Bose–Hubbard model on the plane of coupled ladders at fixed chemical potential: moment bootstrap

Each site of the infinite plane of coupled ladders (a square lattice whose horizontal bonds are, column by column, rungs and links) holds any number of bosons, n = b†b. A site has 2 leg bonds, 1 rung bond and 1 link bond.
H = −Σ_leg (b_i†b_j + h.c.) − 3 Σ_rung (b_i†b_j + h.c.) − 0.1 Σ_link (b_i†b_j + h.c.) + 3 Σ n_i(n_i − 1) − 7 Σ n_i.
Bound e, the lowest energy per site over all particle numbers.

Bounds and proved ranges are rounded outwards (lower ends down, upper ends up). Gaps come from the rounded bounds.

For a first lower bound, dropping (b_i − b_j)†(b_i − b_j) ≥ 0 from every bond leaves 3n(n − 1) − 12.1n on each site. For n = 0, 1, 2, … this convex function starts 0, −12.1, −18.2, −18.3, −12.4, −1/2, so e ≥ −18.3.

Trial states give the upper bounds −14.962 from a mean-field product with ⟨n⟩ = 2.32 and |⟨b⟩| = 1.44; −15.252 from a product of clusters of 4 sites.

The bootstrap works with the moments of a large periodic lattice's ground state, which stays a ground state when averaged over the space group, complex conjugation and the global phase. Let 1 be a neighbour of site 0 across a leg bond, 2 be a neighbour across a rung bond and 3 be a neighbour across a link bond, and average over the choices. Then
e = −7⟨n⟩ + 3⟨b†²b²⟩ − 2⟨b₀†b₁⟩ − 3⟨b₀†b₂⟩ − 0.1⟨b₀†b₃⟩.
Minimizing this under constraints that the ground state obeys gives a lower bound. For any operators O, the matrix ⟨O†O′⟩ is positive (positivity), and ⟨[H, O]⟩ = 0 (stationarity). As no O can lower the energy, the matrix G(O, O′) = ½⟨O†[H, O′] + O′†[H, O]⟩ is positive too (stability). For example,
G(b, b) = 7⟨n⟩ − 6⟨b†²b²⟩ + 2⟨b₀†b₁⟩ + 3⟨b₀†b₂⟩ + 0.1⟨b₀†b₃⟩
G(b†, b†) = −7 + 5⟨n⟩ + 6⟨b†²b²⟩ − 2⟨b₀†b₁⟩ − 3⟨b₀†b₂⟩ − 0.1⟨b₀†b₃⟩
G(n, n) = 2⟨b₀†b₁⟩ + 3⟨b₀†b₂⟩ + 0.1⟨b₀†b₃⟩
G(b², b²) = 8⟨b†²b²⟩ − 12⟨b†³b³⟩ + 4⟨b₀†²b₀b₁⟩ + 6⟨b₀†²b₀b₂⟩ + 0.2⟨b₀†²b₀b₃⟩
G(b†b², b†b²) = ⟨b†²b²⟩ − 11⟨b†³b³⟩ − 6⟨b†⁴b⁴⟩ + 4⟨b₀†²b₀b₁⟩ + 6⟨b₀†²b₀b₂⟩ + 0.2⟨b₀†²b₀b₃⟩ + 2⟨b₀†³b₀²b₁⟩ + 3⟨b₀†³b₀²b₂⟩ + 0.1⟨b₀†³b₀²b₃⟩
G(b†², b†²) = −16 + 40⟨n⟩ + 64⟨b†²b²⟩ + 12⟨b†³b³⟩ − 8⟨b₀†b₁⟩ − 12⟨b₀†b₂⟩ − 0.4⟨b₀†b₃⟩ − 4⟨b₀†²b₀b₁⟩ − 6⟨b₀†²b₀b₂⟩ − 0.2⟨b₀†²b₀b₃⟩
G(b, b†b²) = ⟨b†²b²⟩ − 6⟨b†³b³⟩ + 2⟨b₀†²b₀b₁⟩ + 3⟨b₀†²b₀b₂⟩ + 0.1⟨b₀†²b₀b₃⟩

The first rung is positivity for the operators 1, b₀², b₀³, and b, b† and n on site 0 and its 4 neighbours. Later rungs add stationarity and stability, which grow with the moments in use, and these groups of operators with their adjoints (not counting any that the first rung has):
hops (8 operators): b_i†b_j, n_j on bonds at site 0
far (40 operators): b within three steps
two-step (28 operators): b_i†b_k for two-step paths that contain site 0
cubics (42 operators): b_i, n_i b_i, n_i b_j, b_i†b_j² on the hops' bonds
pairs (17 operators): b_i², b_i b_j there
quartics (25 operators): b_i†²b_i², b_i†²b_i b_j, n_i n_j there
integers: ⟨O†(n₀ − m)(n₀ − m − 1)O′⟩ is positive, for m = 0…3 and O of degree 2 or less
Each dual certificate is checked in interval arithmetic. Its residual is controlled by a priori bounds ⟨b†ᵏbᵏ⟩ ≤ 3.1, 6.1, 11, 15, … for k = 1, 2, …, which follow from G(bᵏ, bᵏ) ≥ 0.

Each row keeps the earlier constraints. Where there was a choice, the first column shows the gap that each candidate would leave, and the best was taken. Gaps to −15.252 are relative to the size of the best trial state's hopping energy, which is 10.7.
gap if added | added | moments | largest matrix | e ≥ | gap | seconds (other candidates excluded)
– | first rung | 17 | 6 | −19.001 | 35% | 0.03
– | stationarity and stability | 31 | 6 | −19.001 | 35% | 0.04
hops 6.9%, far 35%, two-step 18%, cubics 12%, pairs 35%, quartics 26%, integers 28% | hops | 165 | 14 | −15.993 | 6.9% | 0.1
far 6.8%, two-step 4.7%, cubics 4.7%, pairs 5.4%, quartics 4.2%, integers 6.9% | quartics | 379 | 39 | −15.706 | 4.2% | 0.3
far 4.1%, two-step 2.8%, cubics 3.7%, pairs 4.2%, integers 4.1% | two-step | 821 | 67 | −15.549 | 2.8% | 2
far 2.7%, cubics 2.4%, pairs 2.7%, integers 2.8% | cubics | 1274 | 67 | −15.506 | 2.4% | 5
far 1.8%, pairs 2.4%, integers 2.4% | far | 2023 | 67 | −15.446 | 1.8% | 14
pairs 1.8%, integers 1.8% | pairs | 2023 | 67 | −15.446 | 1.8% | 10
– | integers | 2055 | 67 | −15.446 | 1.8% | 20
The last rung has 244 stationarity equations. Its gap is 4.1%* without quartics, 3.5% without stability, 2.6% without cubics, 2.4% without far, 2.3% without hops, 2.3% without two-step, 1.9% without stationarity and still 1.8% without integers or without pairs. An asterisk means that the solver stalled short of the optimum, and the entry is the best that was certified with those constraints or some of them.

Some optimal moments of the first and last rungs follow. They are uncertified, and quantities at an optimum use their unrounded values. Extremizing a moment on the last rung, with the energy held below the best trial state's, proves a range for it. A dash marks a first-rung moment that isn't in e, or a range that wasn't calculated.
moment | first rung | last rung | proved range
⟨n⟩ | 2.52 | 2.35 | 2.23 to 2.45
⟨b†²b²⟩ | 3.82 | 3.94 | 3.52 to 4.31
⟨b₀†b₁⟩ | 2.52 | 2.06 | 1.86 to 2.15
⟨b₀†b₂⟩ | 2.517 | 2.178 | –
⟨b₀†b₃⟩ | 2.517 | 1.833 | –
⟨n₀n₁⟩ | – | 5.387 | –
⟨b†³b³⟩ | – | 4.376 | –
At the last optimum, G(b, b†b²)² ≤ G(b, b) G(b†b², b†b²) reads 1.00² ≤ 3.63 × 8.68. The density is strictly between 2 and 3, which excludes a Mott insulator of integer filling. Maximizing e under the same constraints, with no trial state, gives e ≤ −9.930. In all, −15.446 ≤ e ≤ −15.252. Fitted to the last rung's moments, the operator A ≈ b₀ + 0.43n₀b₀ − 0.24 Σ_leg b_j − 1.05 Σ_rung b_j − 0.02 Σ_link b_j + 0.029n₀ Σ_leg b_j + 0.082n₀ Σ_rung b_j − 0.0006n₀ Σ_link b_j − 0.0037 Σ_leg n_j b_j − 0.28 Σ_rung n_j b_j − 0.019 Σ_link n_j b_j has ⟨A†A⟩ = 0.0059 before rounding, against 2.3 for its first term alone, so its square is a nearly tight constraint.

With stationarity, stability, hops, quartics and two-step added, at other chemical potentials:
coefficient of Σ n | e ≥ | trial state's e | ⟨n⟩
−4 | −9.27 | −9.01 | 1.56 to 1.98
−11/2 | −12.22 | −11.93 | 1.82 to 2.25
−17/2 | −19.28 | −18.95 | 2.34 to 2.76
−10 | −23.38 | −23.04 | 2.60 to 3.02